LiH³⁺ at a bond length of 0.5 in a trap: a short moment bootstrap, with its complete proof

An electron moves around two fixed nuclei on the z axis: A, of charge 3, at z = −0.25, and B, of charge 1, at z = 0.25. Its distances are a from A, b from B and r from the origin. A harmonic trap of frequency 8 is centred on the origin. E is the ground-state energy. In atomic units, without the constant Coulomb energy between A and B,
  H = −∇²/2 + V, with V = −3/a − 1/b + 32r².
A large variational calculation gives a computed E, which guides the searches but is not used in the proofs. The task is to bound E from both sides without a basis set, by a proof that can be checked by hand.

Use the prolate spheroidal coordinates λ = 2(a + b) and μ = 2(a − b), and let p = λ² − μ², so that λ ≥ 1, −1 ≤ μ ≤ 1 and V = 2(−1 + λ² + μ²) − 16λ/p + 8μ/p. The lowest state is unique and has no nodes, so it is a function of λ and μ. With Δ = ∇²,
  |∇λ|² = 16(λ² − 1)/p, |∇μ|² = 16(1 − μ²)/p, ∇λ·∇μ = 0, Δλ = 32λ/p, Δμ = −32μ/p.

Let ψ be the lowest state, ⟨X⟩ the mean of X with weight |ψ|², and g = ∇ ln ψ. For any function f, ⟨f(H − E)⟩ = 0, which after integrating by parts reads
  ⟨f|g|²/2 + f(V − E) − Δf/4⟩ = 0.
For any vector field Y, integrating by parts gives
  ⟨Y·g + div Y/2⟩ = 0,
where div(h∇v) = ∇h·∇v + hΔv. Here Y and ∇f must stay bounded near the charges, have no jumps, and grow at most like a power, so that no boundary term is left. The bootstrap keeps a few of these identities, forgets that they come from a wave function, and allows any probability distribution of the configuration and of g that satisfies them. The bound is the lowest energy of any allowed distribution. An identity that this distribution already satisfies can't improve it alone. One that it violates may not either, if other distributions tie with it. To prove a bound, add the identities with multipliers, so that f and Y become sums. Completing the square in g gives
  ⟨f(V − E) − Δf/4 + div Y/2 − |Y|²/(2f)⟩ ≤ 0, provided that f ≥ 0.
So if the function in these brackets is nowhere negative with E₀ in place of E, then (E − E₀)⟨f⟩ ≥ 0, and E ≥ E₀. “Proved” means that this was verified rigorously for all configurations by Bernstein subdivision. Proved bounds are rounded outwards. Limits are for ε → 0⁺, and a vanishing probability can still add to a mean that is large there. The distributions are rounded, so they meet even the kept identities only to within about 3% of their terms.

Each round scans a list of 18 simple identities for single additions, taking each f with its matching Y. It also looks for groups, by adding all the identities up to some degree and, if they gain, dropping the least useful in turn. It sets aside additions that gain too little, are numerically doubtful, or would bring more than 6 new identities or 12 in all. Of the rest it keeps the one with the largest estimate of ln(old gap/new gap)/(n + 1), even if another has a better bound. Here n is the number of identities added, and the gap is to the computed E. Any other additions shown are picked afterwards, and only if their bounds are worse and don't nearly tie. The tests on the distributions also come afterwards, and play no part in the choice.

Start with (1) and (2):
  (1) f = 1: ⟨|g|²⟩/2 + 2⟨−1 + λ² + μ²⟩ − 16⟨λ/p⟩ + 8⟨μ/p⟩ − E = 0.
  (2) Y = ∇λ: ⟨∇λ·g⟩ + 16⟨λ/p⟩ = 0.
With f = 1 and Y = 1.6∇λ, E ≥ −11 is proved.
The allowed distribution with the lowest energy is about this one (computed), which no wave function has:
  probability 1 at λ = 1.37, μ = −1 (on the axis, 0.093 from A), with g = −1.6∇λ

Round 1. Some of the candidate identities, tested on this distribution with E = −11:
  (3) f = λ: ⟨λ|g|²⟩/2 − 8⟨λ/p⟩ − 16⟨λ²/p⟩ + 2⟨λ(−1 + λ² + μ²)⟩ + 8⟨λμ/p⟩ − E⟨λ⟩ = 0.
    Here the left side is 28.1 − 12.5 − 34.2 + 5.1 − 12.5 + 15.1 ≈ −10.9.
  (4) Y = λ∇λ: ⟨λ∇λ·g⟩ + 24⟨λ²/p⟩ − 8⟨1/p⟩ = 0.
    Here the left side is −35.1 + 51.4 − 9.1 ≈ 7.2.
  (5) Y = ∇μ: ⟨∇μ·g⟩ − 16⟨μ/p⟩ = 0.
    Here the left side is 0 + 18.2 ≈ 18.2.
  (6) Y = μ∇μ: ⟨μ∇μ·g⟩ + 8⟨1/p⟩ − 24⟨μ²/p⟩ = 0.
    Here the left side is 0 + 9.1 − 27.4 ≈ −18.3.
Adding identities to those kept so far would give (computed):
  (3) and (4): E ≥ −9.2
  (5): E ≥ −3.2
  (6): E ≥ −4.5
  (4) and (5): E ≥ −0.9
  (4): E ≥ −9.2
Keep (4) and (5). The optimum is near f = 1 and Y = (0.679 + 0.368λ)∇λ + 0.452∇μ.
The search goes on, and adds identities in one more round. A short proof is then sought for each round in turn, from the last back, and this is the latest round that gives one. The best bound proved along the way, by Bernstein subdivision, is E ≥ −0.751, with f = 1 + 0.005λ² and Y = (0.7225 + 0.297λ + 0.036λ²)∇λ + (0.47 + 0.044μ + 0.034μ²)∇μ.

No short proof is found for E₀ = −0.97, so settle for E₀ = −1. Try larger and larger scales for the multipliers, rounding them to whole numbers one at a time and optimizing the rest again. The shortest proof found has f = 100 and Y = (68 + 37λ)∇λ + 46∇μ. Then
  Δf = 0
  div Y = −16(37 − 136λ + 92μ − 111λ²)/p
  |Y|² = 16(68 + 37λ)²(λ² − 1)/p + 33856(1 − μ²)/p
  U = f(V − E₀) − Δf/4 + div Y/2 = −4(74 + 128λ − 16μ + 25p − 222λ² − 50λ²p − 50μ²p)/p
No term of f is negative, so it remains to show that 2fU ≥ |Y|². Multiply by D = λ² − μ², which is positive:
  2DU = −592 − 1024λ + 128μ + 1576λ² + 200μ² + 400λ⁴ − 400μ⁴
  D|Y|² = −40128 − 80512λ + 52080λ² − 33856μ² + 80512λ³ + 21904λ⁴
  N = D(2fU − |Y|²) = −19072 − 21888λ + 12800μ + 105520λ² + 53856μ² − 80512λ³ + 18096λ⁴ − 40000μ⁴
Put λ = 1 + w and μ = 1 − 2v, with 0 ≤ v ≤ 1 and w ≥ 0. Then
  N = 28800 + 78976v + 20000w − 744576v² − 27440w² + 1280000v³ − 8128w³ − 640000v⁴ + 18096w⁴
Rounding each coefficient down gives N ≥ 10Q, where
  Q = 2880 + 7890v + 2000w − 74500v² − 2750w² + 128000v³ − 813w³ − 64000v⁴ + 1800w⁴
    = 3(1 − v)(39 + 436v)(4 − 7v)² + 5(1 − w)²(17 + 434w + 300w²) + 923(1 − 2v)²(1 − v) + v + 7v² + 5w² + 85v³ + 17w³ + 92v⁴ + 300w⁴
In the final forms, every term is a product of squares and of factors that are nonnegative in the allowed ranges, so N ≥ 0 everywhere, and E ≥ −1.

For an upper bound, try ψ = P exp(−S), with S = αλ and P a polynomial. With the parameters optimized (computed), a constant polynomial gives 0.418. Add up to three more terms, one at a time, for as long as each closes at least 5% of the gap to the computed E and leaves the working short.
For the first of them, 11 candidates are tried. The best, and a few of those that do clearly worse, would give:
  μ: −0.330
  λ²: 0.144
  (1 − μ²)(λ² − 1): 0.353
Keep μ.
The other 10 are tried for the next term, and are listed in the same way:
  λμ: −0.330
  λ²μ²: −0.331
  λ³: −0.457
  μ²: −0.345
Keep λ³.
The other nine are tried for the next term, and are listed in the same way:
  (1 − μ²)(λ² − 1): −0.458
  λ: −0.541
  μ⁴: −0.470
Keep λ.

Take S = 8λ/5 and P = 11 − 15μ − λ³ + 20λ. By the variational principle E ≤ ⟨WP² + |∇P|²/2⟩/⟨P²⟩, where ⟨X⟩ is now the mean of X with weight exp(−2S). Here
  W = V + ΔS/2 − |∇S|²/2 = 512/(25p) − 2 + 48λ/(5p) + 8μ/p − 512λ²/(25p) + 2λ² + 2μ²
  P² = 121 + 440λ − 330μ + 400λ² − 600λμ + 225μ² − 22λ³ − 40λ⁴ + 30λ³μ + λ⁶
  |∇P|²/2 = −8(175 − 520λ² + 225μ² + 129λ⁴ − 9λ⁶)/p
The volume element is proportional to λ² − μ², with μ from −1 to 1 and λ from 1 to ∞. Every integrand is then a polynomial times exp(−kλ), and the integrals Aₙ of λⁿ exp(−kλ) obey Aₙ = A₀ + nAₙ₋₁/k.
With the exact means, ⟨P²⟩ ≈ 1440.2 and ⟨WP² + |∇P|²/2⟩ ≈ −776.22, which proves E ≤ −0.538.

Together, −1 ≤ E ≤ −0.538, a window of 0.462.